An exotic atom with one p̄, one K⁻ and four π⁻ around a charge 8

One p̄, one K⁻ and four π⁻, with masses rounded to 6.7, 7/2 and 1, move in the continuum around a fixed point charge, with Coulomb forces alone: H = Σ (pᵢ²/(2mᵢ) − 8/rᵢ) + Σ 1/rᵢⱼ. The π⁻ are bosons. Bound the lowest energy E.

Final and intermediate bounds are rounded outwards (lower ones down, upper ones up). Gaps come from the printed bounds.

1. No repulsion. The 1s orbitals have exponents 53.6, 28 and 8 and energies −214.4, −112 and −32, so E ≥ −214.4 − 112 − 4·32 = −454.4.

2. Pair projections. By Cauchy–Schwarz, 1/rᵢⱼ is at least 1/⟨rᵢⱼ⟩ times the projector on both being in 1s. For 1s exponents a and b, ⟨r⟩ = 3/(2a) + 3/(2b) − (3a² + 7ab + 3b²)/(2(a + b)³). With lengths in units of 1/8:
p̄K⁻: ⟨r⟩ = 3/13.4 + 3/7 − (3·6.7² + 7·6.7·(7/2) + 3·(7/2)²)/(2·10.2³) ≤ 0.4944, and 8/0.4944 ≥ 16.18
p̄π⁻: ⟨r⟩ = 3/13.4 + 3/2 − (3·6.7² + 7·6.7 + 3·1²)/(2·7.7³) ≤ 1.522, and 8/1.522 ≥ 5.25
K⁻π⁻: ⟨r⟩ = 3/7 + 3/2 − (3·(7/2)² + 7·(7/2) + 3·1²)/(2·(9/2)³) ≤ 1.577, and 8/1.577 ≥ 5.07
π⁻π⁻: ⟨r⟩ = 35/16 ≤ 2.188, and 8/2.188 ≥ 3.65
Leaving 1s costs at least 160.8 for p̄, 84 for K⁻ and 24 for π⁻. The projectors commute, so it's enough to list the extra energy by how many of each species stay in 1s:
(1, 1, 4): 16.18 + 4·5.25 + 4·5.07 + 6·3.65 = 79.36
(1, 1, 3): 24 + 16.18 + 3·5.25 + 3·5.07 + 3·3.65 = 82.09
(1, 1, 2): 2·24 + 16.18 + 2·5.25 + 2·5.07 + 3.65 = 88.47
(1, 1, 1): 3·24 + 16.18 + 5.25 + 5.07 = 98.5
(1, 0, 4): 84 + 4·5.25 + 6·3.65 = 126.9
(0, 1, 4): 160.8 + 4·5.07 + 6·3.65 = 202.98
In all other cases the excitations alone cost more than the first row. The least is at (1, 1, 4), so E ≥ −454.4 + 79.36 ≥ −375.1.

3. A trial state. The orbital e^(−ar) has ⟨p²⟩ = a² and ⟨1/r⟩ = a, and repels e^(−br) by ab(a² + 3ab + b²)/(a + b)³. Use e^(−53r) for p̄, e^(−26r) for K⁻ and e^(−5r) for π⁻.
p̄: 53²/13.4 − 8·53 ≤ −214.3
K⁻: 26²/7 − 8·26 ≤ −111.4
π⁻: 5²/2 − 8·5 = −27.5
p̄K⁻: ⟨1/r⟩ = 53·26·(53² + 3·53·26 + 26²)/79³ ≤ 21.30
p̄π⁻: ⟨1/r⟩ = 53·5·(53² + 3·53·5 + 5²)/58³ ≤ 4.93
K⁻π⁻: ⟨1/r⟩ = 26·5·(26² + 3·26·5 + 5²)/31³ ≤ 4.77
π⁻π⁻: ⟨1/r⟩ = 5·5/8 ≤ 3.13
E ≤ −214.3 − 111.4 − 4·27.5 + 21.30 + 4·4.93 + 4·4.77 + 6·3.13 ≤ −356.8.

Result: −375.1 ≤ E ≤ −356.8. The gap is 18.75% of the trial energy's rise above step 1, 97.6. The trial orbitals correspond to charges of about 7.91 for p̄, 7.43 for K⁻ and 5.00 for π⁻.

Second case. One p̄, one K⁻ and four π⁻, with masses rounded to 6.7, 7/2 and 1, move in the continuum around a fixed point charge, with Coulomb forces alone: H = Σ (pᵢ²/(2mᵢ) − 10/rᵢ) + Σ 1/rᵢⱼ.

1. No repulsion. The 1s orbitals have exponents 67, 35 and 10 and energies −335, −175 and −50, so E ≥ −335 − 175 − 4·50 = −710.

2. Pair projections. With lengths in units of 1/10:
p̄K⁻: ⟨r⟩ = 3/13.4 + 3/7 − (3·6.7² + 7·6.7·(7/2) + 3·(7/2)²)/(2·10.2³) ≤ 0.4944, and 10/0.4944 ≥ 20.22
p̄π⁻: ⟨r⟩ = 3/13.4 + 3/2 − (3·6.7² + 7·6.7 + 3·1²)/(2·7.7³) ≤ 1.522, and 10/1.522 ≥ 6.57
K⁻π⁻: ⟨r⟩ = 3/7 + 3/2 − (3·(7/2)² + 7·(7/2) + 3·1²)/(2·(9/2)³) ≤ 1.577, and 10/1.577 ≥ 6.34
π⁻π⁻: ⟨r⟩ = 35/16 ≤ 2.188, and 10/2.188 ≥ 4.57
Leaving 1s costs at least 251.2 for p̄, 131.2 for K⁻ and 37.5 for π⁻.
(1, 1, 4): 20.22 + 4·6.57 + 4·6.34 + 6·4.57 = 99.28
(1, 1, 3): 37.5 + 20.22 + 3·6.57 + 3·6.34 + 3·4.57 = 110.16
(1, 1, 2): 2·37.5 + 20.22 + 2·6.57 + 2·6.34 + 4.57 = 125.61
(1, 0, 4): 131.2 + 4·6.57 + 6·4.57 = 184.9
(0, 1, 4): 251.2 + 4·6.34 + 6·4.57 = 303.98
In all other cases the excitations alone cost more than the first row. The least is at (1, 1, 4), so E ≥ −710 + 99.28 ≥ −610.8.

3. A trial state. Use e^(−66r) for p̄, e^(−33r) for K⁻ and e^(−7r) for π⁻.
p̄: 66²/13.4 − 10·66 ≤ −334.9
K⁻: 33²/7 − 10·33 ≤ −174.4
π⁻: 7²/2 − 10·7 = −45.5
p̄K⁻: ⟨1/r⟩ = 66·33·(66² + 3·66·33 + 33²)/99³ ≤ 26.89
p̄π⁻: ⟨1/r⟩ = 66·7·(66² + 3·66·7 + 7²)/73³ ≤ 6.88
K⁻π⁻: ⟨1/r⟩ = 33·7·(33² + 3·33·7 + 7²)/40³ ≤ 6.61
π⁻π⁻: ⟨1/r⟩ = 5·7/8 ≤ 4.38
E ≤ −334.9 − 174.4 − 4·45.5 + 26.89 + 4·6.88 + 4·6.61 + 6·4.38 ≤ −584.1.

Result: −610.8 ≤ E ≤ −584.1. The gap is 21.2% of the trial energy's rise above step 1, 125.9. The trial orbitals correspond to charges of about 9.85 for p̄, 9.43 for K⁻ and 7.00 for π⁻.

Third case. One p̄, one K⁻ and four π⁻, with masses rounded to 6.7, 7/2 and 1, move in the continuum around a fixed point charge, with Coulomb forces alone: H = Σ (pᵢ²/(2mᵢ) − 20/rᵢ) + Σ 1/rᵢⱼ.

1. No repulsion. The 1s orbitals have exponents 134, 70 and 20 and energies −1340, −700 and −200, so E ≥ −1340 − 700 − 4·200 = −2840.

2. Pair projections. With lengths in units of 1/20:
p̄K⁻: ⟨r⟩ = 3/13.4 + 3/7 − (3·6.7² + 7·6.7·(7/2) + 3·(7/2)²)/(2·10.2³) ≤ 0.4944, and 20/0.4944 ≥ 40.45
p̄π⁻: ⟨r⟩ = 3/13.4 + 3/2 − (3·6.7² + 7·6.7 + 3·1²)/(2·7.7³) ≤ 1.522, and 20/1.522 ≥ 13.14
K⁻π⁻: ⟨r⟩ = 3/7 + 3/2 − (3·(7/2)² + 7·(7/2) + 3·1²)/(2·(9/2)³) ≤ 1.577, and 20/1.577 ≥ 12.68
π⁻π⁻: ⟨r⟩ = 35/16 ≤ 2.188, and 20/2.188 ≥ 9.14
Leaving 1s costs at least 1005 for p̄, 525 for K⁻ and 150 for π⁻.
(1, 1, 4): 40.45 + 4·13.14 + 4·12.68 + 6·9.14 = 198.57
(1, 1, 3): 150 + 40.45 + 3·13.14 + 3·12.68 + 3·9.14 = 295.33
(1, 0, 4): 525 + 4·13.14 + 6·9.14 = 632.4
(0, 1, 4): 1005 + 4·12.68 + 6·9.14 = 1110.56
In all other cases the excitations alone cost more than the first row. The least is at (1, 1, 4), so E ≥ −2840 + 198.57 ≥ −2641.5.

3. A trial state. Use e^(−133r) for p̄, e^(−68r) for K⁻ and e^(−17r) for π⁻.
p̄: 133²/13.4 − 20·133 ≤ −1339.9
K⁻: 68²/7 − 20·68 ≤ −699.4
π⁻: 17²/2 − 20·17 = −195.5
p̄K⁻: ⟨1/r⟩ = 133·68·(133² + 3·133·68 + 68²)/201³ ≤ 55.07
p̄π⁻: ⟨1/r⟩ = 133·17·(133² + 3·133·17 + 17²)/150³ ≤ 16.59
K⁻π⁻: ⟨1/r⟩ = 68·17·(68² + 3·68·17 + 17²)/85³ ≤ 15.78
π⁻π⁻: ⟨1/r⟩ = 5·17/8 ≤ 10.63
E ≤ −1339.9 − 699.4 − 4·195.5 + 55.07 + 4·16.59 + 4·15.78 + 6·10.63 ≤ −2572.9.

Result: −2641.5 ≤ E ≤ −2572.9. The gap is 25.7% of the trial energy's rise above step 1, 267.1. The trial orbitals correspond to charges of about 19.9 for p̄, 19.4 for K⁻ and 17.0 for π⁻.